Temple–Kato bounds from the top down for a hindered plane rotor

(a) A plane rotor has H = −d²/dθ² + V with V = (1/20) cos 2θ + (1/20) cos 3θ, on 2π-periodic functions and in units of its rotational constant. E₀ < E₁ < … are its levels among states even in θ. Starting from a crude lower bound on E₂, enclose E₁ and then E₀.
(b) As in (a), with V = (1/5) cos 2θ + (1/20) cos 3θ.
(c) As in (a), with V = (1/2) cos 2θ + (1/20) cos 3θ.

Bounds are rounded outwards (lower ones down, upper ones up), and energy variances are rounded up. Gaps and percentages come from the rounded numbers as printed.

(a) With c = cos θ ∈ [−1, 1], V = c³/5 + c²/10 − 3c/20 − 1/20.

Without V, level n is n². Since
  V + 1/8 = c³/5 + c²/10 − 3c/20 + 3/40 = (c − 1/3)²(c/5 + 7/30) + (53/1080 − c/60) ≥ 0
min–max gives E₂ ≥ 4 − 1/8 = 31/8.

Write η for a state's mean energy and σ² for its variance. For χ = c, (H − 1)χ = c⁴/5 + c³/10 − 3c²/20 − c/20. Averaging over the normalized measure, ⟨cⁿ⁺²⟩/⟨cⁿ⟩ = (n + 1)/(n + 2) and odd moments vanish, so ⟨c²⟩ = 1/2, ⟨c⁴⟩ = 3/8, ⟨c⁶⟩ = 5/16 and ⟨c⁸⟩ = 35/128. Then
  ‖χ‖² = ⟨c²⟩ = 1/2
  (χ, (H − 1)χ) = ⟨c⁵/5 + c⁴/10 − 3c³/20 − c²/20⟩ = 3/80 − 1/40 = 1/80
  ‖(H − 1)χ‖² = ⟨c⁸/25 + c⁷/25 − c⁶/20 − c⁵/20 + c⁴/80 + 3c³/200 + c²/400⟩ = 7/640 − 1/64 + 3/640 + 1/800 = 1/800
so η₁ = 1 + (1/80)/(1/2) = 41/40 and σ₁² = (1/800)/(1/2) − (1/40)² = 3/1600. As (H − E₁)(H − 31/8) ≥ 0, E₁ ≥ 41/40 − (3/1600)/(31/8 − 41/40) = 1557/1520 > 1.02434.

Now E₁ ≥ 1 serves in Temple's inequality for the lowest level. For ψ = 1, (H + 1/20)ψ = c³/5 + c²/10 − 3c/20. With the same moments,
  (ψ, (H + 1/20)ψ) = ⟨c³/5 + c²/10 − 3c/20⟩ = 1/20
  ‖(H + 1/20)ψ‖² = ⟨c⁶/25 + c⁵/25 − c⁴/20 − 3c³/100 + 9c²/400⟩ = 1/80 − 3/160 + 9/800 = 1/200
so η = −1/20 + 1/20 = 0 and σ² = 1/200 − (1/20)² = 1/400. Thus E₀ ≥ −(1/400)/(1) = −1/400 = −0.0025.

Since E₀ ≤ 0, also H(H − E₁) ≥ 0, and χ gives Kato's E₁ ≤ 41/40 + (3/1600)/(41/40) = 421/410 < 1.02683.

So −0.00250 ≤ E₀ ≤ 0.00000, a gap of 3.1% of the zero-point energy (0.0813). Numerically (uncertified) E₀ ≈ −0.000451. On the same scale the lower bound misses it by 2.5%, and the upper by 0.55%. The interval 1.02434 ≤ E₁ ≤ 1.02683, around the numerical 1.024671, is 0.24% of the numerical spacing.

(b) With c = cos θ ∈ [−1, 1], V = c³/5 + 2c²/5 − 3c/20 − 1/5.

Without V, level n is n². Since
  V + 1/4 = c³/5 + 2c²/5 − 3c/20 + 1/20 = (c − 1/6)²(c/5 + 7/15) + 1/27 ≥ 0
min–max gives E₂ ≥ 4 − 1/4 = 15/4.

For χ = c, (H − 1)χ = c⁴/5 + 2c³/5 − 3c²/20 − c/5. Averaging over the normalized measure, ⟨cⁿ⁺²⟩/⟨cⁿ⟩ = (n + 1)/(n + 2) and odd moments vanish, so ⟨c²⟩ = 1/2, ⟨c⁴⟩ = 3/8, ⟨c⁶⟩ = 5/16 and ⟨c⁸⟩ = 35/128. Then
  ‖χ‖² = ⟨c²⟩ = 1/2
  (χ, (H − 1)χ) = ⟨c⁵/5 + 2c⁴/5 − 3c³/20 − c²/5⟩ = 3/20 − 1/10 = 1/20
  ‖(H − 1)χ‖² = ⟨c⁸/25 + 4c⁷/25 + c⁶/10 − c⁵/5 − 11c⁴/80 + 3c³/50 + c²/25⟩ = 7/640 + 1/32 − 33/640 + 1/50 = 17/1600
so η₁ = 1 + (1/20)/(1/2) = 11/10 and σ₁² = (17/1600)/(1/2) − (1/10)² = 9/800. As (H − E₁)(H − 15/4) ≥ 0, E₁ ≥ 11/10 − (9/800)/(15/4 − 11/10) = 2323/2120 > 1.09575.

Now E₁ ≥ 13/12 serves in Temple's inequality for the lowest level. For ψ = 1 − c²/10, Hψ = −c⁵/50 − c⁴/25 + 43c³/200 + c²/50 − 3c/20. With ⟨c¹⁰⟩ = 63/256 as well,
  ‖ψ‖² = ⟨c⁴/100 − c²/5 + 1⟩ = 3/800 − 1/10 + 1 = 723/800
  (ψ, Hψ) = ⟨c⁷/500 + c⁶/250 − 83c⁵/2000 − 21c⁴/500 + 23c³/100 + c²/50 − 3c/20⟩ = 1/800 − 63/4000 + 1/100 = −9/2000
  ‖Hψ‖² = ⟨c¹⁰/2500 + c⁹/625 − 7c⁸/1000 − 9c⁷/500 + 81c⁶/1600 + 103c⁵/5000 − 641c⁴/10000 − 3c³/500 + 9c²/400⟩ = 63/640000 − 49/25600 + 81/5120 − 1923/80000 + 9/800 = 779/640000
so η = (−9/2000)/(723/800) = −6/1205 and σ² = (779/640000)/(723/800) − (6/1205)² < 0.00133. Thus E₀ ≥ −6/1205 − 0.00133/(13/12 + 6/1205) > −0.00621.

Since E₀ ≤ −6/1205, also (H + 6/1205)(H − E₁) ≥ 0, and χ gives Kato's E₁ ≤ 11/10 + (9/800)/(11/10 + 6/1205) < 1.11019.

So −0.00621 ≤ E₀ ≤ −0.00497, a gap of 0.60% of the zero-point energy (0.208). Numerically (uncertified) E₀ ≈ −0.005135. On the same scale the lower bound misses it by 0.52%, and the upper by 0.079%. The interval 1.09575 ≤ E₁ ≤ 1.11019, around the numerical 1.098482, is 1.3% of the numerical spacing.

(c) With c = cos θ ∈ [−1, 1], V = c³/5 + c² − 3c/20 − 1/2.

Without V, level n is n². Since
  V + 21/40 = c³/5 + c² − 3c/20 + 1/40 = (9/40)(c − 1/3)² + c²(c/5 + 31/40) ≥ 0
min–max gives E₂ ≥ 4 − 21/40 = 139/40 > 10/3.

For χ = c, (H − 1)χ = c⁴/5 + c³ − 3c²/20 − c/2. Averaging over the normalized measure, ⟨cⁿ⁺²⟩/⟨cⁿ⟩ = (n + 1)/(n + 2) and odd moments vanish, so ⟨c²⟩ = 1/2, ⟨c⁴⟩ = 3/8, ⟨c⁶⟩ = 5/16 and ⟨c⁸⟩ = 35/128. Then
  ‖χ‖² = ⟨c²⟩ = 1/2
  (χ, (H − 1)χ) = ⟨c⁵/5 + c⁴ − 3c³/20 − c²/2⟩ = 3/8 − 1/4 = 1/8
  ‖(H − 1)χ‖² = ⟨c⁸/25 + 2c⁷/5 + 47c⁶/50 − c⁵/2 − 391c⁴/400 + 3c³/20 + c²/4⟩ = 7/640 + 47/160 − 1173/3200 + 1/8 = 101/1600
so η₁ = 1 + (1/8)/(1/2) = 5/4 and σ₁² = (101/1600)/(1/2) − (1/4)² = 51/800. As (H − E₁)(H − 10/3) ≥ 0, E₁ ≥ 5/4 − (51/800)/(10/3 − 5/4) = 6097/5000 = 1.2194.

Now E₁ ≥ 6/5 serves in Temple's inequality for the lowest level. For ψ = 1 − c²/5, Hψ = −c⁵/25 − c⁴/5 + 23c³/100 + 3c²/10 − 3c/20 − 1/10. With ⟨c¹⁰⟩ = 63/256 as well,
  ‖ψ‖² = ⟨c⁴/25 − 2c²/5 + 1⟩ = 3/200 − 1/5 + 1 = 163/200
  (ψ, Hψ) = ⟨c⁷/125 + c⁶/25 − 43c⁵/500 − 13c⁴/50 + 13c³/50 + 8c²/25 − 3c/20 − 1/10⟩ = 1/80 − 39/400 + 4/25 − 1/10 = −1/40
  ‖Hψ‖² = ⟨c¹⁰/625 + 2c⁹/125 + 27c⁸/1250 − 29c⁷/250 − 551c⁶/10000 + 103c⁵/500 + 61c⁴/1000 − 17c³/125 − 3c²/80 + 3c/100 + 1/100⟩ = 63/160000 + 189/32000 − 551/32000 + 183/8000 − 3/160 + 1/100 = 513/160000
so η = (−1/40)/(163/200) = −5/163 and σ² = (513/160000)/(163/200) − (5/163)² < 0.003. Thus E₀ ≥ −5/163 − 0.003/(6/5 + 5/163) > −0.03312.

Since E₀ ≤ −5/163, also (H + 5/163)(H − E₁) ≥ 0, and χ gives Kato's E₁ ≤ 5/4 + (51/800)/(5/4 + 5/163) < 1.29978.

So −0.03312 ≤ E₀ ≤ −0.03067, a gap of 0.52% of the zero-point energy (0.474). Numerically (uncertified) E₀ ≈ −0.031185. On the same scale the lower bound misses it by 0.41%, and the upper by 0.11%. The interval 1.21940 ≤ E₁ ≤ 1.29978, around the numerical 1.241694, is 6.3% of the numerical spacing.